Cutting isoindole into fragments: lower bounds in the Hubbard model

The molecule is C₈H₇N, with the SMILES c1ccc2c[nH]cc2c1. Its nine heavy atoms, numbered in that order, have one π orbital each, and the 10 bonds are 1–2–…–9, 1–9 and 4–8. The Hamiltonian is H = −t Σ hᵢⱼ + Σ εᵢnᵢ + U Σ nᵢ↑nᵢ↓, where hᵢⱼ = Σσ (c†ᵢσ cⱼσ + h.c.) hops along a bond. Here t = 1 and U = 4, so energies are in units of t. The site energy εᵢ is −3.5 on nitrogen 6, and 0 elsewhere.

We bound E₀, the lowest energy of this finite lattice model with 10 π electrons, using interacting pieces of at most six atoms.

Bounds are rounded outwards (lower ones down, upper ones up, after a tiny safety margin that can shift even round values). Gaps and percentages come from the printed numbers.

From above, the best determinant found, which breaks spin symmetry with |n↑ − n↓| up to 0.79, gives −7.307 and a Lanczos vector of spin 0 over 15,876 determinants gives E₀ ≤ −8.314, with a hopping energy of −9.35. For a lower bound, put xᵢ = nᵢ − 1 and qᵢ = xᵢ²/2. Since Σxᵢ = 1, the on-site terms equal 4Σqᵢ − 3.5x₆ − 1.5, and any multiple μ(Σxᵢ − 1) can be subtracted. If H is cut into pieces, E₀ is at least the sum of their lowest eigenvalues, each taken over all electron numbers N and spins S (Anderson's bound).

Start with the stars (an atom and its neighbours). Each term is shared equally among those of the nine pieces that contain it. Here μ = 1.2, which leaves a constant of −0.3. Like pieces share a row.

piece | how many | N, S | energy ≥
−0.5(h₁₂ + h₂₃) + (4/3)(q₁ + q₂ + q₃) − 0.4(x₁ + x₂ + x₃) | 2 | 4, 0 | −0.817
−0.5(h₁₉ + h₈₉) + (4/3)(q₁ + q₉) + q₈ − 0.4(x₁ + x₉) − 0.3x₈ | 2 | 4, 0 | −0.853
−0.5(h₃₄ + h₄₅ + h₄₈) + (4/3)(q₃ + q₅) + q₄ + q₈ − 0.4(x₃ + x₅) − 0.3(x₄ + x₈) | 2 | 5, 1/2 | −1.118
−0.5(h₄₅ + h₅₆) + q₄ + (4/3)(q₅ + q₆) − 0.3x₄ − 0.4x₅ − (47/30)x₆ | 2 | 4, 0 | −1.656
−0.5(h₅₆ + h₆₇) + (4/3)(q₅ + q₆ + q₇) − 0.4(x₅ + x₇) − (47/30)x₆ | 1 | 4, 0 | −1.355

So E₀ ≥ −0.3 − 2×0.817 − 2×0.853 − 2×1.118 − 2×1.656 − 1.355 = −10.543. The pieces' ground states disagree: ⟨h₄₅⟩ is 0.96 in {3, 4, 5, 8} but 1.65 in {4, 5, 6} (the symmetry-averaged trial state has 1.14), and ⟨q₄⟩ is 0.139 in {4, 5, 6} but 0.268 in {4, 7, 8, 9} (the trial state has 0.138). Moving a little of a term to the piece where it contributes the higher energy raises the sum.

The next table tunes the shares, then adds a free-electron piece that spans the whole graph (its minimum is −Σ|one-electron levels|), and then lets overlapping pieces trade terms Sᵢ·Sⱼ, xᵢxⱼ and longer hops that cancel in the sum. Each entry has its own tuned μ.

pieces | how many | atoms in each | equal | tuned | free piece | trades | gap/hopping energy | seconds
bonds | 10 | 2 | −14.395 | −14.044 | −11.892 | −11.892 | 38% | 1
stars | 9 | 3–4 | −10.439 | −9.329 | −9.329 | −9.268 | 10% | 1.4
connected triples | 13 | 3 | −10.868 | −10.110 | −10.018 | −9.848 | 16% | 2.4
pentagons and hexagons | 2 | 5–6 | −9.456 | −9.423 | −9.359 | −9.296 | 11% | 4.9
connected sets of four | 19 | 4 | −10.523 | −9.055 | −9.055 | −8.847 | 5.7% | 6.7
bonds with all their neighbours | 10 | 4–6 | −9.884 | −8.879 | −8.879 | −8.696 | 4.1% | 17

For the bonds with all their neighbours, the three steps remove 64%, 0% and 12% of the equal shares' gap. The connected sets of four end above the pentagons and hexagons, although the latter have up to six atoms.

Here is a whole certificate on the bonds with all their neighbours, with the shares from the column “tuned” rounded. Here μ = 0.41, which leaves a constant of −1.09. Copies are images under the symmetry (1↔2, 3↔9, 4↔8, 5↔7). A piece's slack is its mean in the symmetry-averaged trial state less its bound.

piece | copies | N, S | energy ≥ | slack
−0.32h₁₂ − 0.7h₂₃ − 0.3h₃₄ + 0.32q₁ + 2.31q₂ + 2.85q₃ + 0.07q₄ − 0.1(x₁ + x₄) − 0.15x₂ − 0.22x₃ | 2 | 4, 0 | −0.874 | 0.109
−0.36h₁₂ − 0.21(h₁₉ + h₂₃) + 1.31(q₁ + q₂) + 0.24(q₃ + q₉) − 0.14(x₁ + x₂) − 0.13(x₃ + x₉) | 1 | 4, 0 | −0.539 | 0.053
−0.09(h₁₉ + h₇₈) − 0.07h₄₈ − 0.16h₈₉ + 0.06q₁ + 0.02q₄ + 0.13q₇ + 0.54q₈ + 0.7q₉ − 0.02x₁ − 0.01x₄ − 0.03x₇ − 0.06x₈ − 0.05x₉ | 2 | 6, 0 | −0.260 | 0.033
−0.54h₃₄ − 0.85h₄₅ − 0.43h₄₈ − 0.58h₅₆ + 0.21q₃ + 3.41q₄ + 3.14q₅ + 1.02q₆ − 0.04q₈ − 0.01x₃ − 0.22x₄ − 0.27x₅ − 0.95x₆ − 0.02x₈ | 2 | 7, 1/2 | −1.795 | 0.107
0.01(q₄ + q₈) | 1 | 2, 0 or 2, 1 | −0.001 | 0.004
−0.06h₄₅ − 0.24h₅₆ − 0.18h₆₇ − 0.01q₄ + 0.57q₅ + 0.98q₆ + 0.16q₇ − 0.08x₅ − 1.005x₆ − 0.03x₇ | 2 | 4, 0 | −0.708 | 0.017

So E₀ ≥ −1.09 − 2×0.874 − 0.539 − 2×0.260 − 2×1.795 − 0.001 − 2×0.708 = −8.904. The slacks of all copies add up to 0.589, which is this certificate's gap up to rounding, and 37% of that lies in the piece on {1, 2, 3, 4} and its image. The best entry in the table of all the cuts gives −8.696 ≤ E₀ ≤ −8.314.